Hydrogen in a lens-shaped cavity and an electric field

Hard paraboloids keep an electron to r + z < 3 and r − z < 12, with H = −½∇² − 1/r − 0.05z, in atomic units. Enclose E, the lowest level with L_z = 1, in the 3D continuum.

Bounds are rounded outwards (lower ones down, upper ones up), as are the least and greatest ratios before they are added. Gaps come from the printed numbers.

The cavity runs from z = −6 to 1.5, so the free atom gives E ≥ −0.125 − 0.075.

With ξ = r + z, η = r − z and ψ = (x + iy) f(ξ)g(η), r(H − ε)ψ/ψ = α(ξ) + β(η) − 1, where
  αf = −ξf″ − 2f′ + (−0.0125ξ² − ½εξ)f,
  βg = −ηg″ − 2g′ + (0.0125η² − ½εη)g.
For positive f and g that vanish at the wall, min α + min β ≥ 1 proves E ≥ ε, and max α + max β ≤ 1 proves E ≤ ε, since (H − ε)ψ/ψ then has one sign (Barta). Put ξ = 3t in f and η = 12t in g, with derivatives in t from now on. When a quotient's numerator and denominator are expanded in t^j(1 − t)^(n − j), it is a weighted mean of the ratios of their coefficients.

At ε = 0.29:
  12αf = −4t f″ − 8f′ − (5.22t + 1.35t²)f, and a finite α needs f″(1) = −2f′(1),
  f = (1 − t)(56 − 33t + 2t² + t³) = 56 − 89t + 35t² − t³ − t⁴,
  α = (712 − 420.32t + 16.66t² + 34.11t³ − 7.92t⁴ − 1.35t⁵)/[12(56 − 33t + 2t² + t³)],
  with ratios 712/672 ≈ 1.0595, 3139.68/2964 ≈ 1.0593, 5455.38/5160 ≈ 1.0572, 4682.17/4428 ≈ 1.0574, 1989/1872 ≈ 1.0625, 333.18/312 ≈ 1.0679.
  15βg = −1.25t g″ − 2.5g′ − (26.1t − 27t²)g, and a finite β needs g″(1) = −2g′(1),
  g = (1 − t)(3 + 4t − 8t² + 5t⁴ − 2t⁵) = 3 + t − 12t² + 8t³ + 5t⁴ − 7t⁵ + 2t⁶,
  β = (−2.5 + 9.2t − 55.9t² + 159.3t³ − 111t⁴ − 130.5t⁵ + 187.2t⁶ − 54t⁷)/[15(3 + 4t − 8t² + 5t⁴ − 2t⁵)],
  with ratios −2.5/45 ≈ −0.0556, −8.3/375 ≈ −0.0221, −53.2/1185 ≈ −0.0449, −69.7/1875 ≈ −0.0372, 63.7/1650 ≈ 0.0386, 18.8/840 ≈ 0.0224, −11.4/240 ≈ −0.0475, 1.8/30 ≈ 0.0600.
Since 1.057 − 0.056 > 1, E ≥ 0.29.

At ε = 0.32:
  αf = −(1/3)t f″ − (2/3)f′ − (0.48t + 0.1125t²)f,
  f = (1 − t)(13 − 8t + t²) = 13 − 21t + 9t² − t³,
  α = (14 − 10.24t + 2.3775t² + 0.42t³ − 0.1125t⁴)/(13 − 8t + t²),
  with ratios 14/13 ≈ 1.0769, 45.76/44 ≈ 1.0400, 55.6575/55 ≈ 1.0120, 30.455/30 ≈ 1.0152, 6.445/6 ≈ 1.0742.
  3βg = −0.25t g″ − 0.5g′ − (5.76t − 5.4t²)g,
  g = (1 − t)(4 + 6t − 7t² − 13t³ + 24t⁴ − 14t⁵ + 3t⁶) = 4 + 2t − 13t² − 6t³ + 37t⁴ − 38t⁵ + 17t⁶ − 3t⁷,
  β = (−1 − 4.54t + 23.54t² − 75.78t³ + 173.58t⁴ − 250.44t⁵ + 210.24t⁶ − 92.88t⁷ + 16.2t⁸)/[3(4 + 6t − 7t² − 13t³ + 24t⁴ − 14t⁵ + 3t⁶)],
  with ratios −1/12 ≈ −0.0833, −12.54/114 ≈ −0.1100, −36.24/441 ≈ −0.0822, −85.88/885 ≈ −0.0970, −81.12/1032 ≈ −0.0786, −58.02/738 ≈ −0.0786, −27.64/324 ≈ −0.0853, −6.84/81 ≈ −0.0844, −1.08/9 ≈ −0.1200.
Since 1.077 − 0.078 < 1, E ≤ 0.32.

Polynomials fitted to flatten α and β do better, and are checked exactly. Numerical solutions guide the fits and each ε. The ranges are taken at ε ≈ E, and gaps are relative to the rise 0.429 above the free level. Degree 2 gave no enclosure.
degree | range of α | range of β | lower | upper | relative gap | seconds
3 | 0.047 | 0.46 | 0.25 | 0.53 | 0.65 | 0.2
4 | 6.6e-4 | 0.10 | 0.283 | 0.325 | 0.098 | 0.2
6 | 7.0e-6 | 0.011 | 0.3016 | 0.3059 | 0.010 | 0.1
8 | 5.7e-8 | 4.8e-4 | 0.30350 | 0.30369 | 4.4e-4 | 0.2
11 | 1.6e-12 | 2.4e-6 | 0.30359211 | 0.30359300 | 2.1e-6 | 0.2
15 | 3.5e-15 | 3.7e-10 | 0.30359255866 | 0.30359255881 | 3.5e-10 | 0.3
α and β approach the separation constants 1.052 and −0.052 (uncertified).

Varying the limit on r + z:
limit on r + z | lower | upper
2.1 | 0.50561 | 0.50562
2.7 | 0.35937 | 0.35938
3 | 0.30359 | 0.30360
4.2 | 0.14678 | 0.14679